Rydberg blockade on a king's graph with vacancies (25 atoms), at detuning Δ = 6

25 atoms sit on a square grid of spacing 1 (dots are empty):
  1  2  3  .  .  4
  5  6  7  .  .  8
  9 10 11 12 13  .
 14 15 16 17 18 19
 20 21 22 23 24 25
A radius of 1.6 blockades 65 pairs. No such pair may be doubly excited. In units of half the Rabi frequency, H = −Σ σˣᵢ − Δk on the allowed configurations, where k counts excited atoms and Δ = 6. Bound the lowest energy E₀.

Bounds, including those on Hψ/ψ, ⟨k⟩ and the cliques' levels, are rounded outwards (lower ones down, upper ones up). Widths come from the printed bounds.

Keeping the blockade only inside the cliques {1}, {2,3,7}, {4,8}, {5,6,9,10}, {11,12}, {13}, {14,15,20,21}, {16,17,22,23}, {18,19,24,25} enlarges the space, which can only lower the energy. Each clique is then a superatom whose drive grows as √size, with lowest level −(6 + √(36 + 4×4))/2 > −6.606, −(6 + √(36 + 4×3))/2 > −6.465, −(6 + √(36 + 4×2))/2 > −6.317 and −(6 + √(36 + 4×1))/2 > −6.163, so E₀ ≥ −4×6.606 − 6.465 − 2×6.317 − 2×6.163 = −57.849.

Off-diagonal elements are ≤ 0, so E₀ ≥ min Hψ/ψ for any ψ > 0 (Barta). The N(k) configurations with k excitations leave at most F(k) atoms free to be excited. Take ψ = 2.2ᵏ. Then Hψ/ψ (last column) is lowest for an excited set that leaves the most free:
k | N | such a set | its free atoms | F | −k/2.2 − 6k − 2.2F ≥
0 | 1 | {} | {1…25} | 25 | −55
1 | 25 | {4} | {1,2,3,5,6,7,9…25} | 23 | −57.06
2 | 235 | {1,3} | {4,8…25} | 19 | −54.71
3 | 1072 | {1,3,4} | {9…25} | 17 | −56.77
4 | 2569 | {1,3,4,9} | {11,12,13,16…25} | 13 | −54.42
5 | 3293 | {1,3,4,9,20} | {11,12,13,16,17,18,19,22,23,24,25} | 11 | −56.48
6 | 2197 | {1,3,4,9,11,20} | {13,18,19,22,23,24,25} | 7 | −54.13
7 | 712 | {1,3,4,9,11,20,22} | {13,18,19,24,25} | 5 | −56.19
8 | 100 | {1,3,4,9,11,13,20,22} | {24,25} | 2 | −56.04
9 | 4 | {1,3,4,9,11,13,20,22,24} | {} | 0 | −58.1
So this ψ gives E₀ ≥ −58.10. From above, ψ = 16ᵏ weights the rows by N×256ᵏ, mostly k = 8 (8.9%) and k = 9 (90.9%). The unrounded weights give ⟨k⟩ ≥ 8.9062, so E₀ ≤ −(6 + 2/16)⟨k⟩ ≤ −54.55.

Now let ψ be any function of k. Barta gives E₀ ≥ −57.08 if every ratio r(k) = ψ(k+1)/ψ(k) has F(k)r(k) ≤ 57.08 − 6k − k/r(k−1). Rounding each down:
  r(0) = 57.08/25 → 2.283
  r(1) = (57.08 − 6 − 1/2.283)/23 → 2.201
  r(2) = (57.08 − 12 − 2/2.201)/19 → 2.324
  r(3) = (57.08 − 18 − 3/2.324)/17 → 2.222
  r(4) = (57.08 − 24 − 4/2.222)/13 → 2.406
  r(5) = (57.08 − 30 − 5/2.406)/11 → 2.272
  r(6) = (57.08 − 36 − 6/2.272)/7 → 2.634
  r(7) = (57.08 − 42 − 7/2.634)/5 → 2.484
  r(8) = (57.08 − 48 − 8/2.484)/2 → 2.929
and finally 57.08 − 54 − 9/2.929 ≈ 0.0073 ≥ 0. This is a tridiagonal eigenproblem with squared off-diagonals (k+1)F(k) = 25, 46, 57, 68, 65, 66, 49, 40, 18. Rayleigh's upper bound replaces F(k) by its mean (k+1)N(k+1)/N(k), giving 25, 2²×235/25 ≈ 37.6, 3²×1072/235 ≈ 41.1, 4²×2569/1072 ≈ 38.3, 5²×3293/2569 ≈ 32.0, 6²×2197/3293 ≈ 24.0, 7²×712/2197 ≈ 15.9, 8²×100/712 ≈ 8.99, 9²×4/100 ≈ 3.24.

Barta's and Rayleigh's bounds, each optimized separately, with parameters counted after symmetry and widths relative to the 1.7147 that driving provably gains below −54:
  ψ(k), from the two tridiagonal eigenvalues (9 parameters): [−57.0751, −54.5597], 147%
  a factor per excited atom (25 parameters, 0.5 s): [−56.0495, −55.6773], 22%
  × a function of k (33 parameters, 0.7 s): [−55.9469, −55.6773], 16%
  × a factor per free atom (53 parameters, 7 s): [−55.7267, −55.7117], 0.87%
  eigenvector (all 10,208 configurations): [−55.7148, −55.7147]

Eigenvectors also give E₀ ≥ −53.5347 at Δ = 5.75 and −57.9 at 6.25. By concavity in Δ, the ground state's ⟨k⟩ lies between 4(55.7147 − 53.5347) = 8.72 and 4(57.9 − 55.7147) = 8.7412. So a measurement finds one of the 4 maximum independent sets with probability ≥ ⟨k⟩ − 8 ≥ 0.72 (numerically 0.76).